Inner projections for two particles in a three-dimensional trap, with van der Waals repulsion

Two particles in ℝ³ have H = ½(p₁² + p₂² + r₁² + r₂²) + V in oscillator units, with V = 3000/r⁶ at distance r. E is the second level with relative angular momentum 4 (as for bosons) and an unexcited centre of mass.

Bounds are rounded outwards (lower ones down, upper ones up). Gaps come from the printed numbers.

Write the state as f(r) times the free r⁴ exp(−r²/4). On f, H = 7 + K + V, and means ⟨…⟩ have the weight r¹⁰ exp(−r²/2). Here Krᵏ = k rᵏ − k(k + 9) rᵏ⁻², so Kr = −10/r + r, Kr² = −22 + 2r², Kr³ = −36r + 3r³ and Kr⁴ = −52r² + 4r⁴. Its levels are 0, 2, 4, 6, 8, … ⟨Krᵏ⟩ = 0 and ⟨r⟩ = μ = (256/63)√(2/π) ≈ 3.242198 give ⟨r⁻¹⟩ = (1/10)μ, ⟨r²⟩ = 11, ⟨r³⟩ = 12μ, ⟨r⁴⟩ = 143, ⟨r⁵⟩ = 168μ, ⟨r⁶⟩ = 2145, ⟨r⁷⟩ = 2688μ, ⟨r⁸⟩ = 36465, ⟨r⁹⟩ = 48384μ, ⟨r¹⁰⟩ = 692835, ⟨r¹¹⟩ = 967680μ, ⟨r¹²⟩ = 14549535, ⟨r¹³⟩ = 21288960μ and ⟨r¹⁴⟩ = 334639305.

Schwarz's inequality gives V ≥ |g⟩⟨g|/⟨g²/V⟩ for any g. Choosing g = (K − ε)f makes this weaker repulsion solvable: it lifts as many of K's levels above ε as the quadratic form G = ⟨fg⟩ + ⟨g²/V⟩ has negative directions. Try f = 1 − (1/11)r², with Kf = 2 − (2/11)r² and 1/V = r⁶/3000:
⟨f²⟩ = ⟨1 − (2/11)r² + (1/121)r⁴⟩ = 1 − 2 + 13/11 = 2/11
⟨r⁶f²⟩ = ⟨r⁶ − (2/11)r⁸ + (1/121)r¹⁰⟩ = 2145 − 6630 + 62985/11 = 13650/11.
So G = (91/220)(ε − 2)² − (2/11)(ε − 2), negative from 2.000 to 2.440. Hence E − 7 ≥ 2.439.

At ε = 4.214, two of three levels must be lifted:
f = 1 − 0.5634r + 0.1112r² − 0.01359r³ + 0.001253r⁴
g ≈ 5.634/r − 6.6604 + 2.30001r − 0.311353r² + 0.0164983r³ − 0.000268142r⁴ (used unrounded)
⟨fg⟩ ≈ −0.01558
⟨g²/V⟩ ≈ 0.01131;
f = 1 − 1.086r + 0.2612r² + 0.04038r³ − 0.01282r⁴
g ≈ 10.86/r − 9.9604 + 2.03672r + 0.0883432r² − 0.0490213r³ + 0.00274348r⁴ (used unrounded)
⟨fg⟩ ≈ −0.0514870
⟨g²/V⟩ ≈ 0.0514648.
G ≈ [[−0.00427, −4.25×10⁻⁶], [−4.25×10⁻⁶, −0.0000222]] is negative definite, so E − 7 ≥ 4.214. Bazley's projection on 2, 3, 4, 8 and 16 of K's eigenfunctions gives 4.000, 4.008, 4.092, 4.2260 and 4.227677.

Building f from the first n of 1, r, r², …, with Rayleigh–Ritz in the same, encloses E − 7. Gaps are relative to V's shift of this level, about 2.23.
n | lower | upper | gap | time
3 | 3.99 | 8.98 | 224% | 10 ms
4 | 3.99 | 4.65 | 30% | 20 ms
6 | 4.221 | 4.236 | 0.67% | 20 ms
8 | 4.2270 | 4.2286 | 0.072% | 30 ms
12 | 4.227706 | 4.227799 | 0.0042% | 60 ms
16 | 4.2277483 | 4.2277572 | 0.00040% | 0.11 s
24 | 4.22775200 | 4.22775211 | 4.9×10⁻⁶% | 0.23 s
So 11.22775200 ≤ E ≤ 11.22775211.